A bulk donor with Rashba coupling, in an in-plane Zeeman field

In effective atomic units, H = ½p² + 0.2(σ_xp_y − σ_yp_x) − 0.2σ_x − 1/r, with Pauli matrices σ. Enclose E, the lowest level with odd parity under x → −x combined with σ_x and odd parity in z, in the 3D continuum.

Bounds are rounded outwards (lower ones down, upper ones up). Gaps and percentages come from the printed numbers.

Without the attraction, H₀ has the lowest band ½p² − √((0.2p_y − 0.2)² + (0.2p_x)²). At its minimum the spin lies along the field, and the energy is E₀ = −0.2²/2 − 0.2 = −0.22. Below, a label (m, spin) stands for its normalized projection on the mirror sector.

Absorbing the coupling into a matrix gauge field costs at most (0.04 + 0.04)/2, so the diamagnetic inequality in z > 0 gives E ≥ −0.125 − 0.04 − 0.2 = −0.365. Giving 0.355p² to the attraction puts its lowest level in this sector, n = 2, at −0.125/0.71. Then the band of H₀ − 0.355p² starts at −0.2²/0.58 − 0.2 = −39/145. Together, E ≥ −0.44503. From above, the trial function r e^(−λr) with nℓ, m, spin = 2p, 0, ↑ has ⟨H⟩ = 0.5λ² − 0.5λ + 0.2, and λ = 0.5 gives E ≤ 0.075.

To prove E ≥ ε, show that H − ε has no negative eigenvalue. For a share t of the kinetic energy, write H − ε = [t(p² + λ²)/2 − 1/r] + W. The bracket is diagonal in the Sturmians, which are Coulomb functions with the common exponent λ and ⟨1/r⟩ = 1. Its entries are tλn − 1, with n = radial nodes + ℓ + 1, so only the first few are negative. If W ≥ 0, then W ≥ WP(PWP)⁻¹PW for any projector P (Aronszajn), and with P on a few Sturmians that leaves a finite matrix. For one function φ, with w = ⟨s, Wφ⟩ on each Sturmian s, the determinant changes sign, so that one negative eigenvalue is lifted, if ⟨φ, Wφ⟩ + Σw²/(tλn − 1) < 0. Sturmians left out of a table have w = 0.

Take t = 0.59, λ = 0.6 and ε = −0.356. Then the band of H₀ − 0.295p² starts at −0.2²/0.82 − 0.2 = −51/205. That is at least ε + tλ²/2 = −0.2498, so W ≥ 0. For the single Sturmian φ with nℓ, m, spin = 2p, 0, ↑,
  Wφ = [0.492/r + 0.176 + 0.2(σ_xp_y − σ_yp_x) − 0.2σ_x]φ.
The table has each operator's element between s and φ at λ = 1. By scaling, w is their sum with the weights 0.176/0.6 ≈ 0.29333, 0.2 and −0.2/0.6 ≈ −0.33333, plus 0.492 for s = φ.
s (nℓ, m, spin) | overlap | σ_xp_y − σ_yp_x | σ_x | w | tλn − 1 | w²/(tλn − 1)
2p, 0, ↑ | 2 | 0 | −2 | 1.745 | −0.292 | −10.43
3p, 0, ↑ | −1 | 0 | 1 | −0.6267 | 0.062 | 6.335
3d, 1, ↓ | 0 | −√2 | 0 | −0.2828 | 0.062 | 1.290
The last column and ⟨φ, Wφ⟩ = 1.745 add up to −1.1 < 0. That lifts the bracket's only negative entry, so E ≥ −0.356.

Now P takes all Sturmians with n ≤ N. The upper bound is Rayleigh–Ritz's in the same shells, with its own λ, and both are checked in interval arithmetic.
N | functions | λ | t | lower | upper | gap/binding | seconds, given λ
2 | 1 | 0.55 | 0.65 | −0.356 | 0.08 | 7.3 | 0.009
3 | 4 | 0.5 | 0.56 | −0.316 | −0.258 | 0.96 | 0.009
4 | 10 | 0.5 | 0.46 | −0.295 | −0.2747 | 0.34 | 0.009
6 | 35 | 0.4 | 0.5 | −0.28067 | −0.27990 | 0.013 | 0.01
8 | 84 | 0.4 | 0.5 | −0.2801368 | −0.2801248 | 2.0e-4 | 0.02
11 | 220 | 0.4 | 0.5 | −0.280130066 | −0.280130046 | 3.3e-7 | 0.07
The binding energy obeys 0.060130046 ≤ E₀ − E ≤ 0.060130066, and relative gaps use its lower end. The earlier lower bounds fall short of the best upper one by 141% (diamagnetic inequality), 274% (shared kinetic energy) and 126% (one-function projection).

Perturbation theory from −1/8 adds 0.2 at first order, and −0.04 (ℓ = 2) at second order. Its total, 0.035, is above the best upper bound by 524% of the binding energy.

Keeping only the lowest angular momenta, at N = 8 and the same λ, with t searched afresh:
max ℓ | its weight in ψ at N = 11 (uncertified) | lower | upper
1 | 0.0056 | −0.40 | 0.08
2 | 0.5780 | −0.320 | −0.258
3 | 0.3115 | −0.295 | −0.2750
4 | 0.0853 | −0.2833 | −0.2790
5 | 0.0166 | −0.28053 | −0.27993

The best Ritz function's moments (uncertified), with the first trial's in brackets, are ⟨1/r⟩ ≈ 0.121 (0.250), ⟨r⟩ ≈ 9.69 (5.00), ⟨σ_xp_y − σ_yp_x⟩ ≈ −0.242 (0) and ⟨σ_x⟩ ≈ 0.978 (−1.00).

Varying a factor on the coupling:
factor | E₀ | binding at least | at most
0.3 | −0.2018 | 0.055999 | 0.056000
0.7 | −0.2098 | 0.057891 | 0.057892
1 | −0.22 | 0.060130 | 0.060131
1.4 | −0.2392 | 0.063913 | 0.063914

The sector's lowest level of H + gσ_x is concave in g, and its slope is the mean ⟨σ_x⟩. So the chords between lower bounds at ±g and E ≤ −0.280130046 enclose that mean.
g | lower at g | lower at −g | mean ≥ | ≤
0.06 | −0.222056269 | −0.339094873 | 0.967 | 0.983
0.006 | −0.274268618 | −0.285999578 | 0.9769 | 0.9783
0.0006 | −0.279543546 | −0.280716667 | 0.97750 | 0.97771